Raising a lower bound with T1 and T2 operators, a few at a time: 6 electrons in 5 orbitals of cyanamide with its N1–H5 bond stretched to 1.75 Å

Cyanamide (CH₂N₂, SMILES NC#N, with its heavy atoms numbered from the left), with its N1–H5 bond stretched from 1.01 to 1.75 Å. Bond lengths in Å: C–N3 1.15. We keep 6 electrons in 5 localized RHF/cc-pVDZ orbitals, and freeze the other 16. Filled in the mean field: 1 = sp(N1), 2 = σ(N1–H5), 3 = π(C–N3). Empty: 4 = σ*(N1–H5), 5 = π*(C–N3).

Let a_p and b_p remove an up and a down electron from orbital p, and E_pq = a_p†a_q + b_p†b_q. Then H = Σ h_pq E_pq + ½ Σ (pq|rs) (E_pq E_rs − δ_qr E_ps) is defined by these rounded integrals, with h_pq = h_qp and (pq|rs) = (qp|rs) = (rs|pq). Any others are set to zero. That can drop small repulsion integrals, apart from their mean field, which we add to h. With that and the rounding, this H is only a model of the active space. Energies are in millihartree.
h11 = −2647, h22 = −2422, h33 = −1978, h44 = −2008, h55 = −1629, h12 = −83, h13 = −30, h14 = −51, h15 = 39, h23 = 125, h24 = −425, h25 = −66, h34 = 35, h35 = −175, h45 = −67
(11|11) = 688, (11|22) = 458, (11|33) = 266, (11|44) = 420, (11|55) = 301, (22|22) = 524, (22|33) = 233, (22|44) = 504, (22|55) = 257, (33|33) = 518, (33|44) = 219, (33|55) = 520, (44|44) = 544, (44|55) = 238, (55|55) = 552
(12|12) = 30, (13|13) = 2, (14|14) = 23, (15|15) = 8, (23|23) = 8, (24|24) = 170, (25|25) = 17, (34|34) = 16, (35|35) = 145, (45|45) = 14
(11|12) = 14, (11|13) = 3, (11|14) = 20, (11|15) = −35, (11|23) = −25, (11|24) = 157, (11|25) = 38, (11|34) = −19, (11|35) = 55, (11|45) = 49, (22|12) = 24, (22|13) = 4, (22|14) = 19, (22|15) = −11, (22|23) = −3, (22|24) = 54, (22|25) = 50, (22|34) = −37, (22|35) = 47, (22|45) = 35, (33|12) = −10, (33|13) = −3, (33|14) = −5, (33|15) = 17, (33|23) = −12, (33|24) = 39, (33|25) = −38, (33|34) = 49, (33|35) = −26, (33|45) = −12, (44|12) = 23, (44|13) = 3, (44|14) = 17, (44|15) = −11, (44|23) = 9, (44|24) = −12, (44|25) = 48, (44|34) = −47, (44|35) = 37, (44|45) = 24, (55|12) = −12, (55|14) = −5, (55|15) = 16, (55|23) = −16, (55|24) = 56, (55|25) = −38, (55|34) = 47, (55|35) = −20, (55|45) = −8
(12|13) = −3, (12|14) = 24, (12|15) = 4, (12|23) = 4, (12|25) = 5, (12|34) = −3, (12|35) = −3, (13|14) = −2, (13|23) = −2, (13|34) = −2, (13|35) = 10, (13|45) = 2, (14|15) = 4, (14|24) = 9, (14|25) = 4, (14|34) = −2, (14|45) = 2, (15|24) = −10, (15|25) = −6, (15|34) = 4, (15|35) = −3, (15|45) = −5, (23|24) = −26, (23|25) = 3, (23|34) = −2, (23|35) = −21, (23|45) = −6, (24|25) = 12, (24|34) = 14, (24|35) = 11, (24|45) = 33, (25|34) = −11, (25|45) = 9, (34|35) = −17, (34|45) = −5, (35|45) = 27

E₀ is the lowest energy of this finite-basis H for N↑ = 3 up and N↓ = 3 down electrons. Write u_p = a_p†a_p and d_p = b_p†b_p for the occupations. ⟨H⟩ is linear in the moments, the expectation values of normal-ordered products, which make up the reduced density matrices (RDMs). As H is real, we can take the state to be real, so that a product and its adjoint have the same moment. We also average every state over exchanging up and down, so that ⟨d1⟩ = ⟨u1⟩ and so on. Minimizing ⟨H⟩ over all values of the moments that meet a chosen set of necessary conditions is a semidefinite program, and gives a lower bound (the variational 2-RDM method, or bootstrap).

The N-representability conditions that we impose are:
- Sum rules: ⟨(N↑ − 3)X⟩ = ⟨(N↓ − 3)X⟩ = 0, where X is 1, a_p†a_q or b_p†b_q.
- The square O†O has ⟨O†O⟩ ≥ 0 for every real combination O of the operators in a chosen basis, so that their moment matrix ⟨A†B⟩ is positive semidefinite. It has a block for each way of changing N↑ and N↓, up to exchanging them: a†a (with b†b and 1), a†b, aa, ba, a†a†, a†b†, a and a†. Complete blocks give the P (pair), Q (hole pair) and G (particle–hole) conditions.

For a cubic operator O, the three-body terms cancel in the anticommutator {O†, O} = O†O + OO†, which we take as its square. So ⟨{O†, O}⟩ ≥ 0 is one more condition on the same moments (Erdahl). Cubic operators in the basis get blocks of their own, with entries ⟨{A†, B}⟩. The blocks are a†aa (with b†ba) and b†aa, which if complete give the T2 condition, and aaa and baa, which give T1. As in the T2′ condition, block a†aa can also take linear operators L′ and L″, through ⟨(O + L′)†(O + L′) + (O + L″)(O + L″)†⟩ ≥ 0.

This H is small enough to diagonalize, so we do that first. To make a trial state, we take the main kets of the exact lowest state, and optimize and round their amplitudes. This trial state, which we don't normalize, gives an upper bound. In its kets, pq creates the singlet pair a_p†b_q† + a_q†b_p†, and pp creates a_p†b_p†.
ψ = 1000|11 22 33⟩ − 268|11 33 44⟩ − 159|11 22 55⟩ + 55|11 23 44⟩ + 44|11 22 45⟩ + 43|11 44 55⟩ − 39|11 24 33⟩ + 38|11 25 34⟩ + 28|14 22 33⟩ − 22|22 33 44⟩ − 21|11 22 44⟩ − 20|12 33 44⟩ − 13|15 22 34⟩ − 10|11 22 34⟩ + 10|11 24 35⟩ + 10|11 25 33⟩ − 10|13 22 44⟩ − 9|11 25 44⟩ + 8|11 24 55⟩ − 7|14 25 33⟩ − 6|11 34 55⟩ + 5|11 22 35⟩ − 5|13 22 55⟩ − 5|14 22 35⟩ − 5|15 22 33⟩ + 4|11 23 55⟩ − 4|11 33 55⟩ − 4|11 35 44⟩ − 4|14 22 55⟩ + 4|15 24 33⟩ − 4|22 33 45⟩ − 4|22 33 55⟩ + 4|22 44 55⟩ − 3|12 33 55⟩ + 3|12 44 55⟩ + 3|15 23 44⟩ + 3|15 33 44⟩
Its energy is U ≈ −8690.786, and its correlation energy, counted from its first ket, is 75. The orbitals hold 2.00, 1.85, 1.93, 0.16 and 0.06 electrons. By the gap we mean U minus the lower bound, and by a gain or loss a rise or fall of the lower bound. We also use E₀ to judge our progress and decide when to stop.

We start with every linear and quadratic operator in the basis. The bound is then −8693.182.

At each step we look for single operators or small groups that would rule out the current minimizer, and shortlist them, mainly by cheap estimates that use ψ. We try each candidate by solving again, and keep the one that raises the bound most per operator. Those that we show or work through are picked afterwards: the winner, and a sample that favours large gains and violations. Choices are made before rounding, and ties or very near ties are broken arbitrarily. Gains, losses and computed bounds follow from the rounded gaps, so a very small gain or loss shows as zero. Moments, matrix entries, weights and other diagnostics are each rounded from unrounded values, so they can disagree in the last digits, or show as zero when small. Numbers are computed in floating point unless they are called proved. Proved bounds are rounded outwards, and the windows between them come from the printed numbers, as do percentages. By the minimizer we mean the optimal moments, taken near their analytic centre if they aren't unique.

The dual solution is a certificate: it writes ⟨H⟩ as the bound plus nonnegative terms, such as weighted squares. A term's slack is its value in ψ, so the slacks add up to the gap and show where the bound, or ψ, falls short. In a tight certificate, an operator's square can therefore have a large weight only if the operator nearly annihilates ψ. A certificate's split into squares isn't unique, so squares that we quote in different places can come from different splits.

Step 1. The gap is 2.396. We try 13 candidates, and show 4.
Terms with most slack, taking at most one from each block: the square of a2†a4 + b2†b4 + 0.88 u5 + 0.88 d5 + … with weight 64 has 0.39; the square of a3†b5 − 0.67 a2†b4 + 0.3 a1†b4 + 0.26 a4†b5 + … with weight 120 has 0.20.
Gains from some candidates: b4†a5a2 and b5†a5a3 → 0.179; b2a3a2, b5a4a2 and b4a4a3 → 0.242; b5a3a2, b3a4a3 and b2a5a3 → 0.306; b2a5a2, b3a4a3 and b2a5a3 → 0.277.
A larger group can help where its members can't. So when progress is slow, we may also add many of a block's operators at once, and repeatedly drop those that the certificate needs least. Of the groups along the way that are small enough for one step (never over 14) and keep over 15% of the gain that the pruning starts with, we take the one that gains most per operator. Blocks that are hardly violated or lack fewer than four operators are left out. A dash means that the operators added gain too little to be worth pruning, or that pruning left no such group. In block a†aa the pruning starts from only 64 of the missing operators.
block | lowest eigenvalue if complete | missing operators | gain from all | group left by pruning | its gain | per operator
a†aa | −0.014 | 185 | 2.350 | b5†b4a3, b5†b3a4, b5†b2a5 | 0.226 | 0.075
b†aa | −0.0066 | 50 | 2.184 | b2†a3a1, b2†a3a2, b2†a4a2, b2†a4a3, b2†a5a3, b2†a5a4, b3†a5a2, b3†a4a3, b4†a3a2, b4†a4a2, b4†a4a3, b4†a5a3, b4†a5a4, b5†a4a3 | 1.156 | 0.083
baa | −0.0067 | 50 | 2.101 | b3a4a3, b2a5a3, b4a5a4 | 0.384 | 0.128
We keep b3a4a3, b2a5a3 and b4a5a4.

Step 2. The gap is 2.012. We try 32 candidates, and show 7.
Gains from some candidates: b4a3a1 → 0.067; b4a3a2, b4a4a3 and b5a4a3 → 0.132; b5a3a2 → 0.074; b1a4a2 → 0.020; b3a5a2 → 0.001; b4a4a3 → 0.032; b3a5a4 → 0.016.
We again add many operators at once and prune them. In block a†aa the pruning starts from only 64 of the missing operators.
block | lowest eigenvalue if complete | missing operators | gain from all | group left by pruning | its gain | per operator
a†aa | −0.011 | 185 | 1.966 | – | – | –
b†aa | −0.0057 | 50 | 1.800 | b2†a3a1, b2†a3a2, b2†a4a2, b2†a4a3, b2†a5a3, b2†a5a4, b3†a5a2, b3†a4a3, b4†a3a2, b4†a4a2, b4†a4a3, b4†a5a3, b4†a5a4, b5†a4a3 | 0.772 | 0.055
baa | −0.0058 | 47 | 1.717 | b4a3a1, b2a3a2, b4a3a2, b5a3a2, b4a4a3, b5a4a3, b5a5a3 | 0.562 | 0.080
We keep b4a3a1, b2a3a2, b4a3a2, b5a3a2, b4a4a3, b5a4a3 and b5a5a3.

In tables, O combines the new operators, and perhaps some already in the basis, so that its square has a negative average at the minimizer.

Step 3, showing only what we keep:
step | gap | add | O | ⟨{O†, O}⟩ | in ψ | gain
3 | 1.450 | b5a5a2, b4a5a3 | b5a5a3 + 0.6 b4a5a3 − 0.4 b4a4a3 − 0.3 b5a5a2 + 0.1 b2a3a2 | −0.0022 | 0.0011 | 0.139

If a square averages to −v at the minimizer, forcing it up to zero should raise the bound by about kv²/2, where k is its stiffness. A new operator often gains more than that, since it allows other squares too. One extra solve gives the stiffness of every square: 1/k = gᵀ(∇²Φ)⁻¹g, where g is the gradient of that average with respect to the independent moments, and Φ = −μ Σ log det is the interior-point solver's barrier, summed over the blocks and scalar inequalities, at the central path's point with μ = gap/200.

Step 4. The gap is 1.311. We try 29 candidates, and show 8.
Terms with most slack: the square of u5 + d5 + 0.97 u3 + 0.97 d3 + … with weight 75 has 0.22; the square of b2a5a3 − 0.53 b5a3a2 − 0.35 b5a4a3 + 0.31 b4a3a2 + … with weight 186 has 0.14.
add | lowest eigenvector of the enlarged matrix | eigenvalue −v | eigenvector's square in ψ | k | kv²/2 | gain
b4a5a1 | 0.7 b5a4a3 − 0.4 b5a3a2 − 0.4 b4a3a2 − 0.1 b4a5a1 + … | −0.000073 | 0.00076 | 540000 | 0.001 | 0.005
b1a3a2 | 0.8 b5a4a3 − 0.5 b4a3a2 − 0.2 b4a4a3 + 0.016 b1a3a2 + … | −0.00018 | 0.00042 | 360000 | 0.006 | 0.017
b3a3a2 | 0.8 b5a5a3 − 0.5 b5a4a3 + 0.2 b5a3a2 − 0.03 b3a3a2 + … | −0.00047 | 0.00044 | 410000 | 0.045 | 0.053
b2a4a2 | 0.8 b5a4a3 − 0.4 b4a3a2 + 0.2 b2a5a3 − 0.2 b2a4a2 + … | −0.00021 | 0.00064 | 290000 | 0.006 | 0.008
b4a4a2 | 0.7 b5a5a3 + 0.5 b4a4a2 + 0.3 b5a3a2 − 0.3 b2a5a3 + … | −0.00030 | 0.00067 | 420000 | 0.019 | 0.034
b3a5a2 | 0.8 b3a5a2 − 0.4 b4a5a3 − 0.4 b5a5a3 + 0.2 b5a5a2 + … | −0.0011 | 0.00028 | 64000 | 0.039 | 0.052
b3a5a4 | 0.7 b2a5a3 − 0.6 b3a5a4 − 0.2 b4a5a3 − 0.2 b3a4a3 + … | −0.00086 | 0.00055 | 26000 | 0.010 | 0.016
b5a5a4 | 0.8 b2a5a3 − 0.4 b5a3a2 + 0.4 b5a5a3 − 0.024 b5a5a4 + … | −0.00034 | 0.00049 | 750000 | 0.043 | 0.062
We keep b5a5a4, which takes three electrons from σ*(N1–H5) and π*(C–N3).

Step 5. The gap is 1.249. We try 29 candidates, and show 9.
Slack in each block or other part of the certificate, leaving out any that rounds to zero: a†a 0.49, a†b 0.16, ba 0.10, a†a† 0.05, a†b† 0.24, baa 0.21.
(a) The minimizer has ⟨u5⟩ = 0.0300 (0.0290 in ψ) and ⟨u2u5⟩ = 0.0245 (0.0248 in ψ). For A = b3a5a2, B = b2a5a3 and C = b4a5a4,
⟨{A†, A}⟩ = 1 − ⟨u2⟩ − ⟨u3⟩ − ⟨u5⟩ + ⟨u2u5⟩ + ⟨u2d3⟩ + ⟨u3d5⟩ = 0.00274
⟨{A†, B}⟩ = ⟨a2†b3†b2a3⟩ = 0.00396, ⟨{B†, B}⟩ = 1 − ⟨u2⟩ − ⟨u3⟩ − ⟨u5⟩ + ⟨u2d3⟩ + ⟨u2d5⟩ + ⟨u3u5⟩ = 0.0062
⟨{A†, C}⟩ = ⟨a2†b3†b4a4⟩ = −0.0484, ⟨{B†, C}⟩ = ⟨a2†b3†b4a4⟩ = −0.048, ⟨{C†, C}⟩ = 1 − 2⟨u4⟩ − ⟨u5⟩ + ⟨u4u5⟩ + ⟨u4d4⟩ + ⟨u4d5⟩ = 0.89
So O = A − 0.3B + 0.04C has ⟨{O†, O}⟩ = −0.00037, against 0.00030 in ψ.
Adding b3a5a2 would give the enlarged matrix the lowest eigenvalue −0.0011, whose eigenvector's square has stiffness 67000, which suggests a gain of 0.041. It gains 0.046.
(b) The minimizer has ⟨u5⟩ = 0.0300 (0.0290 in ψ) and ⟨a4†a5⟩ = −0.0117 (−0.0103 in ψ; coefficient −268 in ⟨H⟩, counting every term with this moment). For A = b5a5a3, B = b5a4a3, C = b5a5a2 and D = b3a3a2,
⟨{A†, A}⟩ = 1 − ⟨u3⟩ − 2⟨u5⟩ + ⟨u3u5⟩ + ⟨u3d5⟩ + ⟨u5d5⟩ = 0.00418
⟨{A†, B}⟩ = −⟨a4†a5⟩ + ⟨u3a4†a5⟩ + ⟨d5a4†a5⟩ = 0.00231, ⟨{B†, B}⟩ = 1 − ⟨u3⟩ − ⟨u4⟩ − ⟨u5⟩ + ⟨u3u4⟩ + ⟨u3d5⟩ + ⟨u4d5⟩ = 0.00206
⟨{A†, C}⟩ = −⟨a2†a3⟩ + ⟨u5a2†a3⟩ + ⟨d5a2†a3⟩ = 0.01507, ⟨{B†, C}⟩ = ⟨a2†a5†a4a3⟩ = 0.00761, ⟨{C†, C}⟩ = 1 − ⟨u2⟩ − 2⟨u5⟩ + ⟨u2u5⟩ + ⟨u2d5⟩ + ⟨u5d5⟩ = 0.0901
⟨{A†, D}⟩ = −⟨a2†b3†b5a5⟩ = 0.0010, ⟨{B†, D}⟩ = −⟨a2†b3†b5a4⟩ = −0.0135, ⟨{C†, D}⟩ = ⟨a3†b3†b5a5⟩ = −0.155, ⟨{D†, D}⟩ = 1 − ⟨u2⟩ − 2⟨u3⟩ + ⟨u2u3⟩ + ⟨u2d3⟩ + ⟨u3d3⟩ = 0.90
So O = A − 0.7B − 0.2C − 0.04D has ⟨{O†, O}⟩ = −0.00021, against 0.00064 in ψ.
Adding b3a3a2 would give eigenvalue −0.00048 and stiffness 470000, so we expect 0.054. It gains 0.059.
Gains from other candidates: b2a4a2 → 0.009; b3a4a2 → 0.005; b4a4a2 → 0.037; b4a5a2 → 0.012; b1a5a3 → 0.018; b2a5a4 → 0.007; b3a5a4 → 0.017.
We keep b3a3a2, which takes three electrons from σ(N1–H5) and π(C–N3). The new certificate has b3a3a2 in the square of b5a5a3 − 0.42 b5a4a3 + 0.34 b5a3a2 − 0.04 b3a3a2 + …, with weight 129.

Step 6. The gap is 1.190. We try 30 candidates, and show 4.
Gains from some candidates: b5a5a1, b2a4a3 and b3a5a3 → 0.159; b3a4a2, b4a4a2 and b2a5a2 → 0.061; b1a4a3 → 0.050; b3a5a3 → 0.050.
We again add many operators at once and prune them. In block a†aa the pruning starts from only 64 of the missing operators.
block | lowest eigenvalue if complete | missing operators | gain from all | group left by pruning | its gain | per operator
a†aa | −0.0050 | 185 | 1.144 | – | – | –
b†aa | −0.0025 | 50 | 0.979 | b2†a3a1, b2†a3a2, b2†a4a2, b2†a4a3, b2†a5a3, b2†a5a4, b3†a5a2, b3†a5a4, b4†a3a2, b4†a4a2, b4†a4a3, b4†a5a3, b4†a5a4 | 0.198 | 0.015
baa | −0.0025 | 36 | 0.895 | b1a2a1, b3a2a1, b5a5a1, b2a4a2, b4a4a2, b1a4a3, b3a5a3, b3a5a4 | 0.418 | 0.052
We keep b5a5a1, b2a4a3 and b3a5a3.
Along the way we also measured b5a5a1 and b3a5a3 together, which would have gained 0.111. That is more per operator than our choice, but we passed them over for gaining too little in all.

Step 7. The gap is 1.031. We try 29 candidates, and show 6.
The minimizer has ⟨d3a3†a4⟩ = −0.0095 (−0.0061 in ψ; coefficient 196 in ⟨H⟩) and ⟨u4⟩ = 0.0813 (0.0795 in ψ). For A = b3a5a4, B = b4a5a3, C = b3a5a3 and D = b5a5a2,
⟨{A†, A}⟩ = 1 − ⟨u3⟩ − ⟨u4⟩ − ⟨u5⟩ + ⟨u3d4⟩ + ⟨u3d5⟩ + ⟨u4u5⟩ = 0.00235
⟨{A†, B}⟩ = ⟨a3†b4†b3a4⟩ = 0.00072, ⟨{B†, B}⟩ = 1 − ⟨u3⟩ − ⟨u4⟩ − ⟨u5⟩ + ⟨u3u5⟩ + ⟨u3d4⟩ + ⟨u4d5⟩ = 0.0061
⟨{A†, C}⟩ = −⟨a3†a4⟩ + ⟨d3a3†a4⟩ + ⟨u5a3†a4⟩ = −0.00016, ⟨{B†, C}⟩ = −⟨a3†a4⟩ + ⟨d3a3†a4⟩ + ⟨d5a3†a4⟩ = 0.0001, ⟨{C†, C}⟩ = 1 − 2⟨u3⟩ − ⟨u5⟩ + ⟨u3u5⟩ + ⟨u3d3⟩ + ⟨u3d5⟩ = 0.0025
⟨{A†, D}⟩ = ⟨a2†b5†b3a4⟩ = 0.0120, ⟨{B†, D}⟩ = ⟨a2†b5†b4a3⟩ = 0.0181, ⟨{C†, D}⟩ = ⟨a2†b5†b3a3⟩ = 0.0043, ⟨{D†, D}⟩ = 1 − ⟨u2⟩ − 2⟨u5⟩ + ⟨u2u5⟩ + ⟨u2d5⟩ + ⟨u5d5⟩ = 0.0901
So O = A + 0.6B + 0.4C − 0.3D has ⟨{O†, O}⟩ = −0.00091, against 0.0015 in ψ.
Adding b3a5a4 would give eigenvalue −0.0018 and stiffness 17000, so we expect 0.028. It gains 0.045.
Other candidates:
add | eigenvector | −v | in ψ | k | kv²/2 | gain
b5a3a1 | 0.7 b5a3a1 − 0.6 b2a5a3 + 0.3 b5a4a3 − 0.2 b5a5a3 + … | −0.00046 | 0.00041 | 100000 | 0.011 | 0.019
b1a4a2 | 0.6 b5a3a2 − 0.5 b3a5a3 − 0.5 b2a5a3 + 0.2 b1a4a2 + … | −0.00019 | 0.00028 | 1400000 | 0.025 | 0.040
b3a4a2 | 0.7 b3a5a3 + 0.4 b5a4a3 + 0.3 b4a5a3 − 0.2 b3a4a2 + … | −0.00023 | 0.00037 | 230000 | 0.006 | 0.015
b3a5a2 | 0.7 b3a5a2 − 0.5 b5a5a3 − 0.4 b4a5a3 + 0.2 b5a5a2 + … | −0.00065 | 0.00028 | 46000 | 0.010 | 0.016
b1a4a3 | 0.8 b5a3a2 − 0.4 b2a5a3 − 0.2 b3a5a3 − 0.07 b1a4a3 + … | −0.00034 | 0.00023 | 920000 | 0.053 | 0.059
We keep b1a4a3, which takes three electrons from sp(N1), π(C–N3) and σ*(N1–H5).

Step 8. The gap is 0.972. We try 29 candidates, and show 4.
Terms with most slack: the square of u5 + d5 + 0.96 u3 + 0.96 d3 + … with weight 47 has 0.17; the square of a3†b5 + 0.79 a1†b4 + 0.68 a5†b5 + 0.49 a2†b2 + … with weight 62 has 0.08.
Gains from some candidates: b4a5a2 → 0.017; b1a5a3 → 0.037; b2a5a4 → 0.038; b3a5a4 → 0.042.
We again add many operators at once and prune them. In block a†aa the pruning starts from only 64 of the missing operators.
block | lowest eigenvalue if complete | missing operators | gain from all | group left by pruning | its gain | per operator
a†aa | −0.0052 | 185 | 0.926 | – | – | –
b†aa | −0.0025 | 50 | 0.767 | b1†a5a3, b2†a3a1, b2†a4a2, b2†a4a3, b2†a5a3, b2†a5a4, b3†a5a2, b3†a4a3, b4†a3a2, b4†a4a2, b4†a5a3, b4†a5a4, b5†a5a4 | 0.148 | 0.011
baa | −0.0024 | 32 | 0.677 | b1a2a1, b3a2a1, b2a4a2, b4a4a2, b3a5a4 | 0.247 | 0.049
We keep b1a2a1, b3a2a1, b2a4a2, b4a4a2 and b3a5a4.

Step 9. The gap is 0.725. We try 28 candidates, and show 10.
Slack by part: a†a 0.26, a†b 0.10, ba 0.04, a†a† 0.02, a†b† 0.10, baa 0.21.
Terms with most slack: the square of b4a4a2 − 0.79 b2a5a3 − 0.36 b2a4a2 + 0.36 b5a5a3 + … with weight 223 has 0.11; the square of a2†a4 + b2†b4 − 0.82 u3 + 1.66 + … with weight 90 has 0.09; the square of a5†b5 + 0.96 a2†b2 + 0.85 a3†b5 − 0.38 a2†b5 + … with weight 59 has 0.044.
add | eigenvector | −v | in ψ | k | kv²/2 | gain
b2a2a1, b3a3a1, b4a4a1, b5a4a2 | 0.6 b5a5a1 + 0.4 b5a4a2 + 0.3 b4a5a3 + 0.3 b4a4a2 + … | −0.00070 | 0.00017 | 200000 | 0.049 | 0.145
b2a3a1 | 0.7 b5a4a3 − 0.5 b5a5a3 − 0.4 b4a5a3 − 0.022 b2a3a1 + … | −0.00027 | 0.00016 | 490000 | 0.018 | 0.036
b3a3a1 | 0.7 b5a5a1 + 0.4 b3a5a4 + 0.3 b4a5a3 + 0.1 b3a3a1 + … | −0.00041 | 0.00022 | 170000 | 0.014 | 0.034
b1a4a1 | 0.8 b4a4a2 − 0.4 b2a4a2 − 0.2 b4a3a2 + 0.04 b1a4a1 + … | −0.000087 | 0.00016 | 4500000 | 0.017 | 0.026
b4a4a1 | 0.9 b4a4a2 + 0.3 b3a5a4 − 0.2 b5a4a3 − 0.05 b4a4a1 + … | −0.00013 | 0.00014 | 2300000 | 0.019 | 0.035
b3a5a1 | 0.7 b3a5a3 − 0.4 b5a3a2 − 0.4 b3a5a1 − 0.3 b3a5a4 + … | −0.00017 | 0.00015 | 300000 | 0.004 | 0.018
b4a5a1 | 0.6 b2a5a3 + 0.6 b4a5a3 − 0.5 b5a4a3 + 0.2 b4a5a1 + … | −0.000085 | 0.00023 | 510000 | 0.002 | 0.005
b1a4a2 | 0.6 b3a5a3 − 0.5 b4a4a2 + 0.4 b2a5a3 − 0.2 b1a4a2 + … | −0.00013 | 0.00023 | 1200000 | 0.010 | 0.028
b5a4a2 | 0.6 b5a4a2 + 0.5 b5a3a2 − 0.4 b5a4a3 + 0.3 b4a4a2 + … | −0.00025 | 0.00019 | 220000 | 0.007 | 0.015
b3a5a2 | 0.7 b3a5a2 + 0.6 b2a5a3 + 0.1 b3a5a3 + 0.1 b2a4a3 + … | −0.00056 | 0.00019 | 72000 | 0.011 | 0.027
We keep b2a2a1, b3a3a1, b4a4a1 and b5a4a2. To see why b5a5a1 and b3a3a1 go together, note that b5a5a1|11 22 55⟩ = b3a3a1|11 22 33⟩. These kets have amplitudes −159 and 1000 in ψ, so they cancel in b5a5a1 + 0.16 b3a3a1. Its square averages to 0.0017 in ψ, against 0.026 for b5a5a1 alone.

Step 10. The gap is 0.580. We try 26 candidates, and show 8.
add | eigenvector | −v | in ψ | k | kv²/2 | gain
b5a3a1 | 0.6 b5a3a1 − 0.5 b2a5a3 + 0.4 b5a4a3 + 0.3 b2a4a3 + … | −0.00042 | 0.00020 | 150000 | 0.013 | 0.031
b5a3a1, b3a5a1, b1a5a3 | 0.6 b5a3a1 − 0.4 b3a5a3 − 0.4 b2a5a3 + 0.3 b5a4a3 + … | −0.00072 | 0.00013 | 120000 | 0.031 | 0.099
b1a4a1 | 0.7 b4a4a2 − 0.4 b2a4a2 − 0.3 b4a3a2 + 0.04 b1a4a1 + … | −0.000069 | 0.00011 | 3300000 | 0.008 | 0.020
b2a4a1 | 0.5 b5a4a3 + 0.4 b2a4a3 − 0.4 b2a5a3 − 0.1 b2a4a1 + … | −0.000051 | 0.00016 | 480000 | 0.001 | 0.003
b1a3a2 | 0.5 b5a4a2 + 0.4 b5a5a3 − 0.4 b4a5a3 + 0.023 b1a3a2 + … | −0.00024 | 0.00011 | 350000 | 0.010 | 0.027
b1a4a2 | 0.4 b4a4a2 − 0.4 b3a5a3 − 0.3 b2a4a3 + 0.2 b1a4a2 + … | −0.00020 | 0.00027 | 570000 | 0.011 | 0.027
b4a5a2 | 0.7 b4a5a2 + 0.6 b3a5a4 + 0.2 b2a5a3 + 0.1 b4a5a3 + … | −0.00042 | 0.000074 | 220000 | 0.019 | 0.029
b1a5a3 | 0.5 b3a5a3 + 0.4 b5a3a2 + 0.4 b4a5a3 − 0.4 b1a5a3 + … | −0.00026 | 0.00013 | 340000 | 0.011 | 0.028
We keep b5a3a1, b3a5a1 and b1a5a3. Since b1a5a3 takes an electron from the nearly empty π*(C–N3), and its adjoint puts an electron into the nearly full sp(N1), both nearly annihilate ψ, and its square averages to only 0.0020 there. The new certificate has b1a5a3 in the square of b3a5a3 + 0.71 b2a5a3 + 0.66 b4a5a3 − 0.43 b5a5a3 − 0.24 b1a5a3 + …, with weight 137, and its cross terms with b1a5a3 supply 29 of the coefficient 68 of ⟨d3a1†a5⟩ in ⟨H⟩.

Step 11. The gap is 0.481. We try 20 candidates, and show 9.
Slack by part: a†a 0.164, a†b 0.056, ba 0.015, a†a† 0.016, a†b† 0.080, baa 0.150.
Terms with most slack: the square of a2†a4 + b2†b4 − 0.63 u3 + 1.38 + … with weight 99 has 0.07; the square of b4a4a2 + 0.44 b3a5a4 − 0.43 b2a5a3 + 0.31 b5a5a1 + … with weight 269 has 0.05; the square of a2†b4† + a4†b2† + 0.81 a3†b5† + 0.81 a5†b3† + … with weight 51 has 0.041.
add | eigenvector | −v | in ψ | k | kv²/2 | gain
b1a4a1 | 0.7 b4a4a2 − 0.5 b2a4a2 − 0.4 b4a3a2 + 0.04 b1a4a1 + … | −0.00010 | 0.00012 | 2100000 | 0.011 | 0.026
b2a4a1 | 0.5 b5a4a2 − 0.4 b4a4a2 + 0.4 b2a4a2 − 0.1 b2a4a1 + … | −0.000054 | 0.00018 | 490000 | 0.001 | 0.005
b3a4a1 | 0.5 b5a4a2 + 0.4 b2a4a3 − 0.3 b4a4a2 + 0.022 b3a4a1 + … | −0.000024 | 0.00016 | 1400000 | <0.001 | 0.004
b1a3a2 | 0.5 b5a4a2 + 0.4 b5a5a3 − 0.4 b4a5a3 + 0.021 b1a3a2 + … | −0.00019 | 0.00010 | 510000 | 0.009 | 0.025
b1a4a2 | 0.5 b4a4a2 − 0.4 b3a5a3 − 0.4 b2a4a2 + 0.2 b1a4a2 + … | −0.000094 | 0.00021 | 710000 | 0.003 | 0.013
b3a4a2 | 0.4 b2a4a3 − 0.4 b3a5a3 + 0.3 b3a5a1 + 0.2 b3a4a2 + … | −0.000076 | 0.00019 | 1200000 | 0.003 | 0.012
b3a5a2 | 0.8 b3a5a2 + 0.5 b2a5a3 − 0.2 b3a5a1 + 0.1 b4a3a2 + … | −0.00029 | 0.00013 | 110000 | 0.005 | 0.013
b4a5a2 | 0.7 b4a5a2 + 0.6 b3a5a4 + 0.2 b4a4a2 + 0.1 b5a5a1 + … | −0.00044 | 0.000076 | 240000 | 0.023 | 0.031
b2a5a4 | 0.7 b4a5a3 + 0.6 b2a5a4 − 0.2 b4a4a2 + 0.1 b3a5a1 + … | −0.00030 | 0.000057 | 250000 | 0.011 | 0.022
We keep b4a5a2, which takes three electrons from σ(N1–H5), σ*(N1–H5) and π*(C–N3). Note that (b4a5a2)†|11 24 33⟩ = −(b4a5a4)†|11 22 33⟩. These kets have amplitudes −39 and 1000 in ψ, so they cancel in the adjoint of b4a5a2 − 0.039 b4a5a4. Its square averages to 0.0022 in ψ, against 0.0036 for b4a5a2 alone. The new certificate has b4a5a2 in the square of b3a5a4 + 0.91 b4a5a2 + 0.78 b3a5a3 + 0.4 b4a4a2 + …, with weight 52, and its cross terms with b4a5a2 supply 38 of the coefficient 92 of ⟨u2a4†a5⟩ in ⟨H⟩.

Step 12. The gap is 0.450. We try 19 candidates, and show 9.
add | eigenvector | −v | in ψ | k | kv²/2 | gain
b1a3a1 | 0.6 b5a5a3 + 0.3 b5a5a1 + 0.3 b5a4a3 − 0.01 b1a3a1 + … | −0.000069 | 0.000081 | 1400000 | 0.003 | 0.007
b2a3a1 | 0.8 b5a4a3 − 0.3 b4a4a1 − 0.2 b5a5a3 − 0.03 b2a3a1 + … | −0.00012 | 0.000089 | 390000 | 0.003 | 0.010
b1a4a1 | 0.8 b4a4a2 − 0.4 b2a4a2 − 0.2 b4a3a2 + 0.04 b1a4a1 + … | −0.000063 | 0.000073 | 4700000 | 0.009 | 0.020
b5a4a1 | 0.6 b5a3a2 − 0.4 b5a3a1 + 0.3 b5a4a2 − 0.3 b5a4a1 + … | −0.000075 | 0.00014 | 750000 | 0.002 | 0.007
b1a3a2 | 0.5 b5a5a3 − 0.4 b4a4a2 + 0.4 b5a4a2 + 0.019 b1a3a2 + … | −0.00013 | 0.000090 | 810000 | 0.007 | 0.017
b1a4a2 | 0.7 b4a5a2 + 0.4 b4a4a2 − 0.3 b3a5a3 + 0.2 b1a4a2 + … | −0.00012 | 0.00011 | 580000 | 0.004 | 0.014
b2a5a2 | 0.7 b4a5a2 + 0.4 b4a4a2 + 0.3 b2a5a3 + 0.08 b2a5a2 + … | −0.000043 | 0.000069 | 610000 | 0.001 | 0.003
b3a5a2 | 0.8 b3a5a2 + 0.4 b2a5a3 + 0.4 b4a5a2 − 0.2 b3a5a1 + … | −0.00027 | 0.00014 | 160000 | 0.006 | 0.014
b2a5a4 | 0.5 b4a5a3 + 0.4 b2a5a3 − 0.4 b4a4a2 + 0.4 b2a5a4 + … | −0.000049 | 0.000074 | 760000 | 0.001 | 0.003
We keep b1a4a1, which takes three electrons from sp(N1) and σ*(N1–H5).

Step 13. The gap is 0.430. We try 19 candidates, and show 7.
add | eigenvector | −v | in ψ | k | kv²/2 | gain
b4a2a1 | 0.6 b4a4a2 − 0.3 b2a4a2 + 0.3 b4a5a2 − 0.2 b4a2a1 + … | −0.000068 | 0.00013 | 1200000 | 0.003 | 0.007
b5a2a1 | 0.7 b4a4a2 + 0.3 b5a5a1 − 0.3 b2a4a2 + 0.05 b5a2a1 + … | −0.000039 | 0.000078 | 3500000 | 0.003 | 0.006
b2a3a1 | 0.8 b5a4a3 − 0.3 b4a4a1 − 0.2 b4a5a3 − 0.03 b2a3a1 + … | −0.00012 | 0.000093 | 380000 | 0.003 | 0.008
b1a5a1 | 0.5 b3a5a3 − 0.5 b3a5a4 + 0.4 b5a4a3 − 0.03 b1a5a1 + … | −0.000016 | 0.000082 | 4500000 | 0.001 | 0.004
b4a5a1 | 0.5 b5a5a3 − 0.4 b2a5a3 + 0.4 b3a5a4 − 0.2 b4a5a1 + … | −0.000062 | 0.00014 | 1100000 | 0.002 | 0.006
b1a3a2 | 0.5 b5a5a3 + 0.4 b5a4a2 − 0.4 b4a4a2 + 0.019 b1a3a2 + … | −0.00013 | 0.000088 | 760000 | 0.006 | 0.016
b3a5a2 | 0.7 b3a5a2 + 0.4 b2a5a3 + 0.3 b4a5a2 − 0.2 b3a5a1 + … | −0.00027 | 0.00015 | 170000 | 0.006 | 0.016
We keep b1a3a2, which takes three electrons from sp(N1), σ(N1–H5) and π(C–N3).

Steps 14 and 15, showing only what we keep:
step | gap | add | O | ⟨{O†, O}⟩ | in ψ | gain
14 | 0.414 | b3a4a2 | (no short one found with round coefficients and a sizeable violation) | – | – | 0.017
15 | 0.397 | b3a5a2 | (no short one found with round coefficients and a sizeable violation) | – | – | 0.014

Step 16. The gap is 0.383. We try 21 candidates, and show 5.
Gains from some candidates: b4a2a1, b4a5a1 and b1a5a2 → 0.020; b4a2a1, b1a5a2 and b2a5a2 → 0.019; b2a3a1 → 0.010; b1a5a1 → 0.003; b1a4a2 → 0.010.
We again add many operators at once and prune them. In block a†aa the pruning starts from only 64 of the missing operators.
block | lowest eigenvalue if complete | missing operators | gain from all | group left by pruning | its gain | per operator
a†aa | −0.0013 | 185 | 0.337 | – | – | –
b†aa | −0.00055 | 50 | 0.210 | – | – | –
baa | −0.00034 | 15 | 0.088 | b1a3a1, b2a3a1, b1a4a2 | 0.036 | 0.012
We keep b1a3a1, b2a3a1 and b1a4a2.

Steps 17 to 23, showing only what we keep:
step | gap | add | O | ⟨{O†, O}⟩ | in ψ | gain
17 | 0.347 | b3a4a1 | (no short one found with round coefficients and a sizeable violation) | – | – | 0.006
18 | 0.341 | b2a5a1 | (no short one found with round coefficients and a sizeable violation) | – | – | 0.006
19 | 0.335 | b2a5a2 | (no short one found with round coefficients and a sizeable violation) | – | – | 0.005
20 | 0.330 | b2a5a4 | (no short one found with round coefficients and a sizeable violation) | – | – | 0.005
21 | 0.325 | b4a2a1 | (no short one found with round coefficients and a sizeable violation) | – | – | 0.005
22 | 0.320 | b4a5a1 | (no short one found with round coefficients and a sizeable violation) | – | – | 0.005
23 | 0.315 | b5a2a1, b2a4a1 | (no short one found with round coefficients and a sizeable violation) | – | – | 0.008

At steps 15, 17, 20 and 23 we also tried adding many operators at once and pruning them, but got no better small group. With 46 operators added, the bound is −8691.093 and the gap is 0.307. We stop here, after trying one more step and undoing it, because its best candidate, b1a5a4, would gain only 0.004. Adding many operators at once and pruning them gives no better small group.

To judge what completing one block would gain, we can add up kv²/2 over the negative eigenvectors that it would have at the last minimizer:
block | lowest eigenvalue | Σ kv²/2 | gain
a†aa | −0.0011 | 0.78 | 0.262
b†aa | −0.00039 | 0.14 | 0.149
aaa | 0 | 0 | 0.000
baa | −0.000039 | 0.004 | 0.012
Completing every cubic block would leave a gap of 0.045.

The sum-of-squares certificate for the conditions that we chose, rounded to rational numbers and verified in exact arithmetic, proves E₀ ≥ −8691.093. These are some of its main squares:
weight | operator | slack
327 | b4a4a2 − 0.41 b2a4a2 − 0.35 b2a5a3 − 0.35 b5a4a3 + … | 0.020
246 | b3a5a3 − 0.44 b5a5a3 − 0.38 b3a5a1 − 0.35 b5a3a1 + … | 0.022
157 | b5a5a3 − 0.33 b5a4a3 + 0.28 b4a5a3 − 0.27 b3a5a2 + … | 0.013
146 | b3a5a4 − 0.69 b5a3a2 + 0.56 b5a5a1 + 0.27 b4a5a3 + … | 0.014
102 | b2a5a3 − 0.74 b5a4a3 + 0.44 b4a5a3 + 0.43 b5a4a2 + … | 0.017
57 | b3a5a2 + 0.82 b5a4a3 + 0.58 b4a5a2 − 0.36 b4a4a1 + … | 0.009
Since b3a5a2 takes an electron from the nearly empty π*(C–N3), and its adjoint puts an electron into the nearly full π(C–N3), both nearly annihilate ψ, and its square averages to only 0.0031 there.

With the trial state, we have proved −8691.093 ≤ E₀ ≤ −8690.786, a window of 0.307, or 0.41% of ψ's correlation energy. Our earlier diagonalization gave E₀ ≈ −8690.828, so the lower bound is off by 0.265 and the upper by 0.042.